Bounds on ground-state correlations in the Kondo–Heisenberg model on the chain at n = 1

Spin-½ electrons move on an infinite one-dimensional lattice. Each site i also has a localized spin ½, labelled i′. The bonds are j–(j+1). Each site has two bonds.

  H = Σ_bonds [−t T_ij + J′ S_i′·S_j′] + Σ_sites J_K S_i·S_i′,

with T_ij = Σ_σ (c†_iσ c_jσ + h.c.), q_i = n_i − 1 and S_i the spin at i. Here t = 1, J′ = 1 and J_K = 1.5. There is n = 1 electron per site, and e is the ground-state energy per site. What can be proved about ⟨S_0·S_0′⟩ and ⟨T_01⟩ and about other local means, in any ground state averaged over the translations and point symmetries of H?

Bounds and proved ranges are rounded outwards (lower ends down, upper ends up). Percentages and ratios come from the printed numbers.

Averaging also over spin rotations and the particle–hole symmetry changes none of the means bounded here. The state's expectation values (moments) have the given density, and obey four more kinds of constraint. Minimizing and maximizing a mean over all symmetric moments that do so is a semidefinite program, whose dual certifies the range.

Positivity: ⟨O†O⟩ ≥ 0 for every O on one bond, and for all linear combinations of the following. Operators are taken from windows: those of radius 0 to 6, counted in bonds, around the sites 0 1 hold 2, 4, 6, 8, 10, 12 and 14 sites. The largest supplies c_i; {b_i, S_i′ c_i}. That of radius 5 supplies S_i; {n_i, n_i², S_i S_i′}; c_i c_i; c†_i c_j; c_i c_j; q_i c_j; S_i c_j; c†_i c_j c_j; q_i c_l. Here a pair i, j is a bond; l is two bonds from i; b_iσ = (2n_i,−σ − 1)c_iσ. Adjoints and all spin components are included, and an index may be primed. These involve 737 moments and give e ≥ −2.106.

Energy: a ground state lies below every trial state. Uncorrelated sites, filled at random so as to minimize just the on-site terms, have energy −1.125. A Fermi sea among frozen local spins (hardly any net spin) gives e ≤ −1.602. Matrix-product states of bond dimension 16, 40 and 100 give e ≤ −1.899, −1.907 and −1.908. So the moments' energy is held below −1.908.

Stationarity: ⟨[H, O]⟩ = 0 for every number-conserving O. A search among O of low degree gave six independent equations with no new moments.

Stability: the state is a ground state of H − μN for some chemical potential μ, so ⟨O†[H − μN, O]⟩ ≥ 0. This is imposed for linear combinations of one-site operators from the window of radius 5. Particle–hole symmetry allows μ = 0, so they may add or remove particles. Stability raises the bound on e to −2.095. For Hermitian O it is the sum rule ⟨[O, [H, O]]⟩ ≥ 0:
  O = q_0 gives 2⟨T_01⟩ ≥ 0;
  O = Sᶻ_0 gives −⟨S_0·S_0′⟩ + 0.5⟨T_01⟩ ≥ 0.

The table has the proved ranges as constraints are added, and then as some are weakened again.
constraints | ⟨S_0·S_0′⟩ | ⟨T_01⟩ | seconds
single bonds and energy | −0.662 to 0.183 | 0.645 to 2.000 | <0.1
positivity and energy | −0.518 to 0.051 | 0.805 to 1.284 | 5
+ stationarity | −0.425 to −0.067 | 0.891 to 1.246 | 5
+ stability | −0.422 to −0.092 | 0.909 to 1.235 | 7
all four, with the mean-field ceiling −1.602 | −0.535 to −0.058 | 0.634 to 1.252 | 8
no energy ceiling | −0.535 to −0.046 | 0.628 to 1.257 | 8
no energy ceiling and no stability | −0.610 to 0.250 | −1.284 to 1.284 | 3
For ⟨S_0·S_0′⟩, stationarity narrows the range by 37%, and stability then narrows it by 7.8%. With no ceiling it is 1.5 times as wide, and there stability cuts 43% of the range. For ⟨T_01⟩, stationarity narrows the range by 26%, and stability then narrows it by 8.2%. With no ceiling it is 1.9 times as wide, and there stability cuts 76% of the range.

With all constraints, and P_ij = c†_i↑ c†_i↓ c_j↓ c_j↑ + h.c., the proved ranges are these, beside uncertified values.
mean | bonds apart | proved range | best trial state | mean field
⟨q_0²⟩ | 0 | 0.273 to 0.545 | 0.358 | 0.434
⟨T_01⟩ | 1 | 0.909 to 1.235 | 1.087 | 1.217
⟨T_03⟩ | 3 | −0.549 to 0.231 | −0.224 | −0.338
⟨S_0·S_0′⟩ | 0 | −0.422 to −0.092 | −0.307 | −0.091
⟨S_0′·S_1′⟩ | 1 | −0.636 to −0.307 | −0.362 | −0.250
⟨S_0·S_1⟩ | 1 | −0.268 to −0.063 | −0.163 | −0.172
⟨S_0′·S_2′⟩ | 2 | −0.187 to 0.250 | 0.140 | 0.250
⟨S_0·S_2⟩ | 2 | −0.207 to 0.205 | 0.034 | 0.035
⟨S_0·S_3⟩ | 3 | −0.271 to 0.250 | −0.027 | −0.044
⟨S_0′·S_3′⟩ | 3 | −0.707 to 0.250 | −0.092 | −0.250
⟨q_0 q_1⟩ | 1 | −0.325 to −0.002 | −0.156 | −0.185
⟨q_0 q_2⟩ | 2 | −0.187 to 0.174 | −0.011 | −0.009
⟨q_0 q_3⟩ | 3 | −0.242 to 0.220 | −0.008 | −0.014
⟨P_01⟩ | 1 | 0.004 to 0.299 | 0.156 | 0.185
⟨P_02⟩ | 2 | −0.198 to 0.185 | −0.011 | −0.009
⟨P_03⟩ | 3 | −0.253 to 0.270 | 0.008 | 0.014

The sign of the spin correlation is antiferromagnetic for ⟨S_0·S_0′⟩, ⟨S_0′·S_1′⟩ and ⟨S_0·S_1⟩, and left open for ⟨S_0′·S_2′⟩, ⟨S_0·S_2⟩, ⟨S_0·S_3⟩ and ⟨S_0′·S_3′⟩. The ranges prove, for instance, ⟨S_0·S_1⟩ > ⟨S_0′·S_1′⟩. They exclude the mean-field value of ⟨S_0·S_0′⟩ and ⟨S_0′·S_1′⟩. The energy itself is known to 24% of the 0.783 gained over the uncorrelated sites: −2.095 ≤ e ≤ −1.908.